Ground state of 4 logarithmic charges on the interval (−2, 3) beside 3 fixed charges

4 classical unit charges move on the interval (−2, 3), with the pair energy −ln|x − x′|. Each also has the energy U(x) = −2 ln|x + 2| − 3 ln|x| − 2 ln|x − 3|, from a charge 2 fixed at −2, a charge 3 fixed at 0 and a charge 2 fixed at 3. Find the lowest energy E₀, and how many charges lie on each side of 0.

Bounds, including the cost of any other n, are rounded outwards (lower ones down, upper ones up). Gaps come from the printed bounds.

With the order fixed, and the number n of charges left of 0, every term is convex, so the energy lies above its tangent plane and a stationary point is that sector's minimum. Following Stieltjes, let y = Π(x − x_i). The force on x_i from the other mobile charges is y″/(2y′), and must equal U′ = −2/(x + 2) − 3/x − 2/(x − 3). So (x³ − x² − 6x)y″ + (14x² − 10x − 36)y′ vanishes at all 4 zeros of y, and is a multiple of y. The leading power fixes the factor as 68x + λ, with λ still free.

Moving 68xy to the left leaves a tridiagonal eigenvalue problem for λ:
1 ↦ −68x
x ↦ −54x² − 10x − 36
x² ↦ −38x³ − 22x² − 84x
x³ ↦ −20x⁴ − 36x³ − 144x²
x⁴ ↦ −52x⁴ − 216x³
The leading minors of λ minus this matrix, by the three-term recursion, are
λ
λ² + 10λ − 2448
λ³ + 32λ² − 6764λ − 53856
λ⁴ + 68λ³ − 11084λ² − 352080λ + 11456640
λ⁵ + 120λ⁴ − 11868λ³ − 1066688λ² + 22368960λ + 828403200

The last has 5 real roots. Each gives a y with a different n, as isolating its zeros in interval arithmetic shows, so every sector is covered. Σx and E use the unrounded zeros.
λ | Σx | zeros | n | E, at least
−145.847 | −4.692 | −1.729, −1.396, −0.996, −0.57 | 4 | −6.2099
−80.95 | −1.447 | −1.669, −1.261, −0.769, 2.252 | 3 | −14.4452
−21.362 | 1.532 | −1.581, −1.051, 1.72, 2.444 | 2 | −18.6584
35.416 | 4.371 | −1.424, 1.269, 1.979, 2.547 | 1 | −19.145121
92.743 | 7.237 | 0.921, 1.559, 2.14, 2.616 | 0 | −15.8609
Each sector attains its E, so −19.145121 ≤ E₀ ≤ −19.145120, with n = 1. Any other n costs at least 0.48 more. For n = 1, y ≈ x⁴ − 4.371x³ + 2.530x² + 8.965x − 9.113.

Cluster bounds, for comparison. Averaging over all subsets of m charges, E is 12/(m(m − 1)) times the mean energy of a subset in the weaker field tU, with t = (m − 1)/3. The same equation gives a subset's minimum. The last column is the gap per pair, relative to the unit coupling.
m | t | best positions | minimum | factor | lower bound | gap
2 | 1/3 | −1.412, 2.24 | −3.86238 | 6 | −23.175 | 67%
3 | 2/3 | −1.421, 1.544, 2.459 | −10.34013 | 2 | −20.681 | 26%